Counting the levels of a Coulomb-plus-square-root potential for charmonium

In the continuum in three dimensions, H = −0.625∇² + V(r), in GeV and GeV⁻¹, for two quarks of mass 1.6, with V(r) = −0.2/r + 0.7√r. For E = 2.7, 2.4 and 2, limit the number N(ℓ) of levels below E with angular momentum ℓ, and the total Σ(2ℓ + 1)N(ℓ).

Limits and their constants are rounded outwards to the digits shown (lower ones down, upper ones up), before being turned into whole counts; bounds on q may have an extra margin. The tables' limits and the percentages come from the printed numbers.

In t = ln r, N(ℓ) counts the levels of −d²/dt² − q below −λ², where λ = ℓ + ½ and q = r²(E − V)/0.625. At E = 2.7, q = 0.16(2r + 27r² − 7r^(5/2)), which peaks at r ≈ 9.6 and vanishes at 15.0. As q ≤ 81.4 ≤ 9.5², only ℓ ≤ 8 can count (Hardy). Each nodal interval needs its own share of ∫q₊^p dt, where q₊ = max(q, 0) (Bargmann for p = 1, otherwise Glaser–Martin–Grosse–Thirring):
∫q₊ dt ≈ 100.404, times 1/2, gives N ≤ 50.21/λ
∫q₊² dt ≈ 5524.5, times 3/16, gives N ≤ 1036/λ³
∫q₊⁴ dt ≈ 2.5301×10⁷, times 945/8192, gives N ≤ 2919000/λ⁷
∫√q₊ dt ≈ 17.289, times 2/π, gives N ≤ 11.01, as V is monotonic (Calogero–Cohn)
Solvable wells in t, with y ∝ r^b, give both limits. Morse's c + A(2y − y²) has ⌈(√A − √(λ² − c))/|b| − ½⌉ levels. Pöschl and Teller's c + Ay/(1 + y)² has ⌈(√(A + b²/4) − 2√(λ² − c))/b − ½⌉ levels. A negative count means none. Interval arithmetic proves:
(a) Aimed at ℓ = 6, y = (r/9.6)^(3/2) allows q ≥ −7.72 + 89(2y − y²), so N ≥ ⌈5.789 − 2√(λ² + 7.72)/3⌉.
(b) Aimed at ℓ = 0, y = (r/9.1)^(3/2) allows q ≥ −2.1 + 70(2y − y²), so N ≥ ⌈5.077 − 2√(λ² + 2.1)/3⌉.
(c) Aimed at ℓ = 6, y = (r/8.9)⁴ allows q ≤ 27.58 + 236y/(1 + y)², so N ≤ ⌈3.373 − √(λ² − 27.58)/2⌉ for λ² > 27.58.
(d) Aimed at ℓ = 0, y = (r/9.6)^(5/4) allows q ≤ 0.01 + 83(2y − y²), so N ≤ ⌈6.789 − 4√(λ² − 0.01)/5⌉.
The table has the three integral limits that depend on λ, which are to be rounded down, and the lettered ones, which are to be rounded up. Then come the range that all the limits prove, Calogero and Cohn's included, and the true N from a validated node count.
ℓ | p=1 | p=2 | p=4 | (a) | (b) | (c) | (d) | proved | N
0 | 100.5 | 8290 | 374000000 | 3.90 | 4.05 | none | 6.40 | 5–7 | 5
1 | 33.5 | 307 | 171000 | 3.68 | 3.68 | none | 5.60 | 4–6 | 5
2 | 20.1 | 66.4 | 4790 | 3.29 | 3.15 | none | 4.80 | 4–5 | 4
3 | 14.4 | 24.2 | 454 | 2.80 | 2.55 | none | 3.991 | 3–4 | 3
4 | 11.2 | 11.4 | 78.2 | 2.26 | 1.92 | none | 3.19 | 3–4 | 3
5 | 9.13 | 6.23 | 19.2 | 1.68 | 1.28 | 2.56 | 2.39 | 2–3 | 2
6 | 7.73 | 3.78 | 5.96 | 1.07 | 0.63 | 1.46 | 1.59 | 2 | 2
7 | 6.70 | 2.46 | 2.19 | 0.45 | −0.02 | 0.70 | 0.79 | 1 | 1
8 | 5.91 | 1.69 | 0.92 | −0.18 | −0.68 | 0.04 | −0.01 | 0 | 0
The total, 151, is bracketed by 5 + 12 + 20 + 21 + 27 + 22 + 26 + 15 = 148 and 7 + 18 + 25 + 28 + 36 + 33 + 26 + 15 = 188. For ℓ ≤ 8, Bargmann alone allows 861, and all the integrals 410. Numerically, as λ rises from ½, N drops at λ ≈ 1.67, 3.37, 5.02, 6.64 and 8.23. These have Σλ ≈ 24.93 and Σλ³ ≈ 1020, which are 50% and 98% of their Lieb–Thirring limits, 50.21 and 1036.

At E = 2.4, q = 0.16(2r + 24r² − 7r^(5/2)), which peaks at r ≈ 7.6 and vanishes at 11.9. As q ≤ 45.89 ≤ 7.5², only ℓ ≤ 6 can count. The integrals are about 56.850, 1761.4, 2563400 and 13.101, so N ≤ 28.43/λ, 330.3/λ³, 295800/λ⁷ and 8.35.
(a) Aimed at ℓ = 4, y = (r/7.6)^(3/2) allows q ≥ −3.45 + 49(2y − y²), so N ≥ ⌈25/6 − 2√(λ² + 3.45)/3⌉.
(b) Aimed at ℓ = 0, y = (r/7.2)^(3/2) allows q ≥ −1.04 + 39(2y − y²), so N ≥ ⌈3.663 − 2√(λ² + 1.04)/3⌉.
(c) Aimed at ℓ = 4, y = (r/6.9)⁴ allows q ≤ 14.29 + 144y/(1 + y)², so N ≤ ⌈2.542 − √(λ² − 14.29)/2⌉ for λ² > 14.29.
(d) Aimed at ℓ = 0, y = (r/7.6)^(5/4) allows q ≤ 0.01 + 46(2y − y²), so N ≤ ⌈4.926 − 4√(λ² − 0.01)/5⌉.
ℓ | p=1 | p=2 | p=4 | (a) | (b) | (c) | (d) | proved | N
0 | 56.9 | 2650 | 37900000 | 2.88 | 2.90 | none | 4.54 | 3–5 | 4
1 | 18.96 | 97.9 | 17400 | 2.57 | 2.45 | none | 3.73 | 3–4 | 3
2 | 11.4 | 21.2 | 485 | 2.09 | 1.86 | none | 2.93 | 3 | 3
3 | 8.13 | 7.71 | 45.98 | 1.52 | 1.23 | none | 2.13 | 2–3 | 2
4 | 6.32 | 3.63 | 7.92 | 0.92 | 0.58 | 1.33 | 1.33 | 1–2 | 1
5 | 5.17 | 1.99 | 1.95 | 0.29 | −0.07 | 0.55 | 0.53 | 1 | 1
6 | 4.38 | 1.21 | 0.61 | −0.35 | −0.73 | −0.10 | −0.27 | 0 | 0
The total, 62, is bracketed by 3 + 9 + 15 + 14 + 9 + 11 = 61 and 5 + 12 + 15 + 21 + 18 + 11 = 82.

At E = 2, q = 0.16(2r + 20r² − 7r^(5/2)), which peaks at r ≈ 5.3 and vanishes at 8.36. As q ≤ 19.16 ≤ 4.5², only ℓ ≤ 3 can count. The integrals are about 23.968, 309.15, 78334 and 8.6285, so N ≤ 11.99/λ, 57.97/λ³, 9037/λ⁷ and 5.50.
(a) Aimed at ℓ = 0, y = (r/5.3)^(3/2) allows q ≥ −1.13 + 20(2y − y²), so N ≥ ⌈2.481 − 2√(λ² + 1.13)/3⌉.
(b) Aimed at ℓ = 2, y = (r/5.3)^(5/4) allows q ≤ 0.16 + 19(2y − y²), so N ≤ ⌈2.988 − 4√(λ² − 0.16)/5⌉.
(c) Aimed at ℓ = 0, y = (r/5)^(5/4) allows q ≤ 0.01 + 20(2y − y²), so N ≤ ⌈3.078 − 4√(λ² − 0.01)/5⌉.
ℓ | p=1 | p=2 | p=4 | (a) | (b) | (c) | proved | N
0 | 23.98 | 464 | 1160000 | 1.69 | 2.75 | 2.69 | 2–3 | 2
1 | 7.994 | 17.2 | 529 | 1.25 | 1.84 | 1.89 | 2 | 2
2 | 4.80 | 3.72 | 14.9 | 0.66 | 1.02 | 1.08 | 1–2 | 1
3 | 3.43 | 1.36 | 1.41 | 0.04 | 0.21 | 0.28 | 1 | 1
The total, 20, is bracketed by 2 + 6 + 5 + 7 = 20 and 3 + 6 + 10 + 7 = 26.